Local energies of the spin-1 XY chain with single-ion anisotropy and a field along z

Each site n ∈ ℤ has a spin Sₙ of length 1 (ħ = 1), and

H = Σₙ [SˣₙSˣₙ₊₁ + 0.5 SʸₙSʸₙ₊₁ − 0.25 (Sᶻₙ)² − Sᶻₙ].

Bound the ground-state energy per site, e, by Barta's inequality with Jastrow functions.

Bounds are rounded outwards (lower ones down, upper ones and ⟨H⟩ up). Gaps come from the printed bounds.

Turning S₁, S₃, … by π about z leaves no positive off-diagonal element. The ground state is then nonnegative, so for any ψ > 0, e is an average of the local energy Hψ/ψ per site over configurations, and at least its minimum. For spins of length s and z component m, put ψ = φ Π √binomial(2s, s + m). A step from m to m ± 1 then contributes s ∓ m in place of a square root. In patterns, +, 0 and − are m = 1, 0 and −1.

For φ = 1 the local energy is −1.75 on the repeated pattern +, −1 on 0, 0.25 on −, −1.625 on +0, −5/3 on ++0 and −1.6875 on +++0, and a search of all patterns finds nothing lower than −1.75.

For φ = Πₙ u^(Sᶻₙ) v^((Sᶻₙ)²), lowering Sᶻₙ and lowering Sᶻₙ₊₁ multiplies φ by u⁻² v^(−2Sᶻₙ − 2Sᶻₙ₊₁ + 2); lowering Sᶻₙ and raising Sᶻₙ₊₁, by v^(−2Sᶻₙ + 2Sᶻₙ₊₁ + 2) (with the values before the move).

pattern | local energy | at u = 7/4, v = 10/9
+ | −1.25 − 0.5u⁻²v⁻² | −1.3822
0 | −0.125(u⁻²v² + u²v²) − 0.75v² | −1.4489
− | 0.75 − 0.5u²v⁻² | −0.4903
+0 | −1.375 − 0.25u⁻² | −1.4566
+− | −0.25 − 1.5v⁻² | −1.4650
+0+− | −0.8125 − 0.125u⁻² − 0.75v⁻² | −1.4608

Each piece of the local energy depends on at most two consecutive spins, so a configuration is a path through overlapping words, and the lowest is a cycle. The table shows a few, including the lowest from a search of them all, the pattern +−, so e ≥ −1.465.

A matrix-product state of bond dimension 16 gives e ≤ −1.41472. Each row below optimizes one factor for every product of z components of its type. The factors printed above were simplified, so a row of the same type can do better. A gap is the distance to −1.41472 as a fraction of that bound's depth below the infinite-temperature energy of −1/6.

products | factors | e ≥ | gap | some lowest patterns | ⟨H⟩ in ψ | time
one site | 2 | −1.457 | 3.4% | 0, +0, +− | −1.4110 | 0.01 s
pairs, distance ≤ 1 | 3 | −1.438 | 1.9% | +0, ++−, +00 | −1.4117 | 0.01 s
pairs, distance ≤ 2 | 4 | −1.429 | 1.1% | 0, ++0, +++0 | −1.4134 | 0.02 s
pairs, distance ≤ 3 | 5 | −1.429 | 1.1% | 0, −, ++0 | −1.4137 | 0.08 s
pairs, distance ≤ 4 | 6 | −1.428 | 1.1% | 0, ++0, ++++− | not computed | 0.5 s
degree ≤ 4, distance ≤ 2 | 14 | −1.4212 | 0.52% | +0, +−−, 00− | −1.41457 | 0.06 s
degree ≤ 4, distance ≤ 3 | 27 | −1.4168 | 0.17% | ++−−, ++++−, ++0+0 | −1.41471 | 0.8 s

So local energies and that state give −1.4168 ≤ e ≤ −1.41472. The lower bound comes from the optimized factors of the row “degree ≤ 4, distance ≤ 3”, by a separate certificate that is not printed. For comparison, locally translation-invariant density matrices on four spins give e ≥ −1.41573 (0.05 s), a gap of 0.00101, which is 2.1 times narrower than the 0.00208 of local energies. Altogether, with those density matrices, −1.41573 ≤ e ≤ −1.41472.